Particular solutions in a notched heptagon

The vertices are A(0, 0), B(4, 0), C(3, 1), D(5, 1), E(4, 2), F(1, 2) and G(0, 1), anticlockwise. Enclose the lowest eigenvalues of the continuum −∇² with hard walls.

Bounds are rounded outwards (lower ones down, upper ones up), and the relative error ε is rounded up.

In polar coordinates about a corner, with θ = 0 on the next side and continuous across the polygon, write [ν] = J_ν(1.9r) sin νθ. If ν is a multiple of 180°/angle, this vanishes on both adjacent sides. The sum u of the terms below solves −∇²u = 1.9²u exactly, and is fitted to be small on the walls. Every fit starts from an accurate finite-element estimate of the level.

corner | angle | terms | r, θ at (1.8, 1) | value there
A | 90° | 4.93[2] + 0.68[4] | 2.059, 29.1° | 1.775
B | 45° | −3.99[4] | 2.417, 20.6° | −1.417
C | 315° | 0.82[4/7] + 0.38[8/7] − 0.6[12/7] − 1.16[16/7] + 0.42[20/7] + 1.15[24/7] + 2.19[4] | 1.200, 180.0° | 0.089
D | 45° | −0.93[4] | 3.200, 45.0° | 0
E | 135° | 0.28[4/3] − 1.55[8/3] | 2.417, 24.4° | −0.552
F | 135° | 1.93[4/3] − 2.57[8/3] | 1.281, 83.7° | 1.446
G | 135° | 0.51[4/3] + 1.31[8/3] | 1.800, 90.0° | −0.346

side | u at its midpoint, corner by corner | proved bound on its size along the side
AB | −0.315 + 0.318 − 0.324 + 0.226 + 0.111 = 0.016 | 0.023
BC | −0.350 + 0.118 + 0.235 − 0.066 + 0.061 = −0.002 | 0.028
CD | −0.397 + 0.352 − 0.285 + 0.352 = 0.022 | 0.023
DE | 0.2625 − 0.5079 + 0.1855 − 0.2698 + 0.3221 = −0.0076 | 0.0099
EF | −1.1411 + 0.8018 + 1.0915 − 0.3680 − 0.3687 = 0.0155 | 0.017
FG | 1.3515 − 0.3813 − 1.1536 + 0.0891 + 0.1045 = 0.0102 | 0.013
GA | 0.0360 + 0.1155 − 0.0963 + 0.3532 − 0.3959 = 0.0125 | 0.016

On the disc of radius 1 about (1.8, 1), the angular mean of u is 0.995 J₀(1.9r), whose square integrates to 0.995²π×1²(J₀² + J₁²), with J₀ = 0.282 and J₁ = 0.581 at the rim. So ‖u‖ ≥ 1.13. Then ε = (wall maximum)√area/‖u‖ ≤ 0.028√7.5/1.13 ≤ 0.068, and Moler–Payne puts a level between 1.9²/(1 ± ε), in [3.38, 3.88]. It is λ₁, since finite elements prove λ₂ ≥ 6.82. Longer sums, with the wavenumber refitted, give:

terms | relative error ε | lower | upper | time
24 | 0.020 | 3.57 | 3.73 | 0.5 s
32 | 0.0030 | 3.638 | 3.661 | 0.5 s
40 | 0.00080 | 3.6465 | 3.6524 | 0.5 s
48 | 0.00018 | 3.6488 | 3.6502 | 0.8 s

With one corner left out and all 40 terms placed at the others, ε is 0.79 without C (ν = 4/7), 0.039 without F (ν = 4/3), 0.017 without G (ν = 4/3), 0.0021 without E (ν = 4/3), 0.00095 without D (ν = 4), 0.00064 without B (ν = 4) and 0.00056 without A (ν = 2).

Higher levels are enclosed in the same way, and numbered by finite-element bounds on their neighbours.

level | the one before ≤ | the next ≥ | ε, 48 terms | enclosure
2 | 3.65 | 10.7 | 0.00053 | 6.9196 to 6.9270
3 | 6.93 | 10.9 | 0.00050 | 10.848 to 10.860
4 | 10.9 | 13.5 | 0.00059 | 11.112 to 11.126